Certified correlations of the spin-(½, 1, ½) Heisenberg diamond chain

Each cell n ∈ ℤ has spins aₙ, bₙ and cₙ of lengths ½, 1 and ½ (ħ = 1), and

H = Σₙ [aₙ·bₙ + aₙ·cₙ + bₙ·aₙ₊₁ + cₙ·aₙ₊₁ + 1.5 bₙ·cₙ].

Bound the mean of O = aₙ·cₙ, averaged over n, in every ground state, and then other correlations.

Bounds, including those on probabilities, are rounded outwards (lower ones down, upper ones up). Widths and probabilities come from the printed bounds.

The spectrum of O runs from −0.75 to 0.25. A matrix-product state of bond dimension χ = 48 has energy at most U = −2.3862 per cell. A ground state of H is a trial state for H + tΣₙO, so if that operator's energy is at least L(t), then t⟨O⟩ ≥ L(t) − U.

For t = 0.5, that operator is the sum of the translates of

K = a₁·b₁ + 1.5 a₁·c₁ + b₁·a₂ + c₁·a₂ + 1.5 b₁·c₁.

For total spin ½, with a₁ + b₁ and a₁ + b₁ + c₁ of lengths (½, 0), (½, 1) or (3/2, 1), the matrix is [[−17/8, −√3/12, √6/6], [−√3/12, −43/24, −√2/6], [√6/6, −√2/6, −47/24]]. The sectors of K begin at −2.461 for total spin ½, −1.105 for 3/2 and 2.375 for 5/2. So ⟨O⟩ ≥ (−2.461 + 2.3862)/0.5 ≥ −0.150.

Averaged over translations, any state's density matrix on the consecutive sites a₁, b₁, c₁, a₂, b₂, c₂, a₃, b₃, c₃ (written a₁…c₃) has equal marginals on its first and last six spins. Minimizing the energy over all such matrices, at round values of t picked with hindsight from the optimization below, gives:

t | L(t) | ⟨O⟩
−5 | −3.582 | ≤ 0.240
−2 | −2.857 | ≤ 0.236
−1 | −2.630 | ≤ 0.244
0.2 | −2.4062 | ≥ −0.100
0.5 | −2.380 | ≥ 0.012
1 | −2.410 | ≥ −0.024

With t optimized for each side, and shown rounded, the interval closes as follows. Each row rests on separate certificates, which are not printed. At infinite t, H drops out, which leaves a bound on O alone, such as an end of its spectrum. Widths are fractions of the operator's spectral range.

best cluster tried of each length, by L(0) | L(0) | best t (lower, upper) | ⟨O⟩ | width | time
a₁…a₂ | −2.50001 | 0.56, −∞ | −0.144 to 0.25 | 39% | 0.1 s
c₁…a₃ | −2.50001 | 0.575, −10 | −0.144 to 0.249 | 39% | 0.06 s
a₁…c₂ | −2.50001 | 0.89, −11 | −0.036 to 0.248 | 28% | 0.1 s
a₁…a₃ | −2.435 | 0.57, −2.2 | 0.009 to 0.237 | 23% | 0.1 s
c₁…a₄ | −2.435 | 0.57, −2.1 | 0.014 to 0.236 | 22% | 0.3 s
a₁…c₃ | −2.435 | 0.58, −2.1 | 0.014 to 0.236 | 22% | 0.7 s

Without any U, a₁…c₃ allows −0.75 to 0.25; with U = −1.27 (χ = 1), −0.685 to 0.25; with U = −2.26 (χ = 2), −0.149 to 0.25; with U = −2.374 (χ = 4), −0.006 to 0.241.

The same method bounds other means. The last two columns, from the density matrix that gives L(0) and from the trial state, are uncertified.

operator | spectral range | proved on a₁…c₃ | width | at L(0) | trial state
aₙ·bₙ | 1.5 | −0.898 to −0.269 | 42% | −0.623 | −0.592
aₙ·cₙ | 1 | 0.014 to 0.236 | 22% | 0.156 | 0.148
bₙ·aₙ₊₁ | 1.5 | −0.898 to −0.269 | 42% | −0.623 | −0.590
cₙ·aₙ₊₁ | 1 | 0.014 to 0.236 | 22% | 0.156 | 0.148
bₙ·cₙ | 1.5 | −1 to −0.938 | 4.1% | −1.000 | −1.000
cₙ·bₙ₊₁ | 1.5 | −0.319 to 0.110 | 29% | −0.092 | −0.081
aₙ·aₙ₊₁ | 1 | 0.136 to 0.246 | 11% | 0.208 | 0.182
bₙ·bₙ₊₁ | 3 | 0.029 to 0.659 | 21% | 0.370 | 0.324
cₙ·cₙ₊₁ | 1 | −0.088 to 0.127 | 22% | 0.023 | 0.020

These averages over n have consequences, such as the following. The spins aₙ and bₙ add up to ½ with mean probability 51.2 to 93.2%. The term aₙ·cₙ has a positive mean energy, at least 0.014. The spins bₙ and aₙ₊₁ add up to ½ with mean probability 51.2 to 93.2%. The term cₙ·aₙ₊₁ has a positive mean energy, at least 0.014. The signs of ⟨cₙ·bₙ₊₁⟩ and ⟨cₙ·cₙ₊₁⟩ stay open.